A moment hierarchy for spins 1/2 on a polyhedron of 6 quadrilaterals and 8 pentagons

All 20 sites have spin s = 1/2. H = Σ J Sᵢ·Sⱼ over 32 bonds:
J = 1 on the path 1–2–…–20, 1–7, 1–12, 2–5, 3–13, 4–15, 6–16, 7–20, 8–12, 9–19, 10–18, 11–14, 14–17, 16–20
It has 1,048,576 states and 16 site symmetries. Enclose its ground-state energy E₀.

Bounds are rounded outwards (lower ones down, upper ones up). Gaps and percentages come from the printed bounds.

Luttinger–Tisza. As a matrix, J + diag(μ) ⪰ 0 for μ = 2.42 on {1…6,8,9,10,11,13,15,17,18,19,20} and 3.66 on {7,12,14,16}. Then H + ½Σ μSᵢ² is a sum of squares, and E₀ ≥ −½Σ μ s(s+1) = −½(16×2.42×0.75 + 4×3.66×0.75) ≥ −20.010. With s² instead, unentangled states have ⟨H⟩ ≥ −6.670.

Or split H into solvable pieces and their symmetry images, and add up the minima. S(A) sums the spins on the sites A:
  0.5 S₇·S(1,6,8,20) ≥ −0.5×(1/2)×(2 + 1) = −0.75; likewise S₁₂·S(1,8,11,13), S₁₄·S(11,13,15,17) and S₁₆·S(6,15,17,20)
  0.5 S₁·S(2,7,12) ≥ −0.5×(1/2)×(3/2 + 1) = −0.625 [8 images]
  0.5 S₂·S(1,3,5) ≥ −0.5×(1/2)×(3/2 + 1) = −0.625 [8 images]
Pairs in several pieces get their full J: 2×0.5 = 1 on 1–2, 1–7, 2–3 (and pairs equivalent by symmetry). So E₀ ≥ −4×0.75 − 8×0.625 − 8×0.625 = −13. Luttinger–Tisza's optimum would make 0.5 S₇·S(1,6,8,20) ≈ −1.37, below its minimum.

From above, couple spins of sizes a and b to c (a ⊗ b → c), step by step. In a coupled state Sᵢ acts as gᵢS(A) (projection theorem), with g = 1 at first. Joining A to B adds the energy K times the product S(A)·S(B), where K = Σ J gᵢgⱼ over the bonds between them:
  Align S(1,6,8,20) to 2: g = 1/4.
  Align S(2,4) to 1: g = 1/2.
  Align S(3,5) to 1: g = 1/2.
  Align S(9,18) to 1: g = 1/2.
  Align S(10,19) to 1: g = 1/2.
  Align S(11,13,15,17) to 2: g = 1/4.
  Align S(12,16) to 1: g = 1/2.
  S(11,13,15,17) with S₁₄, 2 ⊗ 1/2 → 3/2: product (3.75 − 6 − 0.75)/2 = −1.5, K = 4×1×(1/4) = 1, energy −1.5; g scales by (6 − 1.5)/3.75 = 6/5 and −1/5.
  S(2,4) with S(3,5), 1 ⊗ 1 → 0: product (0 − 2 − 2)/2 = −2, K = 4×1×(1/2)×(1/2) = 1, energy −2.
  S(9,18) with S(10,19), 1 ⊗ 1 → 0: product (0 − 2 − 2)/2 = −2, K = 4×1×(1/2)×(1/2) = 1, energy −2.
  S(1,6,8,20) with S₇, 2 ⊗ 1/2 → 3/2: product (3.75 − 6 − 0.75)/2 = −1.5, K = 4×1×(1/4) = 1, energy −1.5; g scales by (6 − 1.5)/3.75 = 6/5 and −1/5.
  S(1,6,7,8,20) with S(11,13,14,15,17), 3/2 ⊗ 3/2 → 3: product (12 − 3.75 − 3.75)/2 = 2.25, K = 0, energy 0; g scales by 1/2 and 1/2.
  S(1,6,7,8,11,13,14,15,17,20) with S(12,16), 3 ⊗ 1 → 2: product (6 − 12 − 2)/2 = −4, K = 8×1×(3/20)×(1/2) = 0.6, energy −2.4.
So E₀ ≤ −2×1.5 − 2×2 − 2.4 = −9.4, with S = 2 carried by S(1,6,7,8,11…17,20).

Matrix-product states of spin 1 keeping 10, 30, 100 and 300 multiplets (4 s) certify E₀ ≤ −10.125, −10.239, −10.264 and −10.264. From below, minimize ⟨H⟩ over moments that obey ⟨O†O⟩ ≥ 0 for O in a growing span of operators, and two commutator conditions that any ground state meets. Quadratics are Sᵢ·Sⱼ, Sᵢ×Sⱼ and the symmetric traceless tensors SᵢᵃSⱼᵇ. Gaps are relative to the best trial energy, −10.264:
  the identity and the 20 spins, which is Luttinger–Tisza with the best μ (22 moments, <0.1 s): E₀ ≥ −19.971, gap 95%
  + quadratics on the 32 bonds (128 moments, 0.1 s): E₀ ≥ −11.695, gap 14%
  + quadratics on 92 pairs within distance 2 (637 moments, 0.7 s): E₀ ≥ −11.227, gap 9.4%
  + quadratics on all 190 pairs (1056 moments, 3 s): E₀ ≥ −10.901, gap 6.2%
  + ⟨[H, Sᵢ·Sⱼ×Sₖ]⟩ = 0 (1056 moments, 2 s): E₀ ≥ −10.861, gap 5.8%
  + ⟨[O†, [H, O]]⟩ ≥ 0 (1056 moments, 8 s): E₀ ≥ −10.784, gap 5.1%
  + Sᵢ(Sⱼ·Sₖ) and Sᵢ·Sⱼ×Sₖ on connected sites (2727 moments, 23 s): E₀ ≥ −10.492, gap 2.2%
So −0.5246 ≤ E₀/20 ≤ −0.5132. Entanglement gains at least −6.67 + 10.264 = 3.594, and the enclosure's width, 0.228, is 6.3% of that.

The quadratics gain 9.07 in reaching −10.901. That bound falls to −11.189 (3% of the gain lost) without Sᵢ·Sⱼ, falls to −11.176 (3% of the gain lost) without Sᵢ×Sⱼ and falls to −10.921 (under 1% of the gain lost) without the tensors.

Uncertified mean ⟨Sᵢ·Sⱼ⟩ in the last relaxation (trial state in brackets), for 84 of the 190 pairs:
  distance 1: −0.289 (−0.230) on 8 pairs like 1–2, −0.326 (−0.329) on 16 pairs like 1–7, −0.371 (−0.395) on 8 pairs like 2–3
  distance 2: 0.073 (0.071) on 16 pairs like 1–3, 0.090 (0.117) on 8 pairs like 1–6, 0.160 (0.144) on 4 pairs like 1–8, 0.161 (0.194) on 8 pairs like 1–11
  distance 3: −0.147 (−0.119) on 8 pairs like 1–4
  distance 4: 0.157 (0.167) on 4 pairs like 1–15
  distance 5: −0.057 (−0.134) on 4 pairs like 2–18
The pieces' gap of 27% arises as the trial state's unrounded correlations give 0.5 S₇·S(1,6,8,20) ≈ −0.66 against −0.75, 0.5 S₁·S(2,7,12) ≈ −0.44 against −0.625 and 0.5 S₂·S(1,3,5) ≈ −0.51 against −0.625.

With ⟨H⟩ at most the trial energy, quadratics and commutators certify that in any ground state ⟨Sᵢ·Sⱼ⟩, averaged over the 8 pairs like 1–2, is in [−0.496, −0.079], out of [−0.75, 0.25]. Likewise S(S+1) ≤ 7.3, so the total spin is at most 2.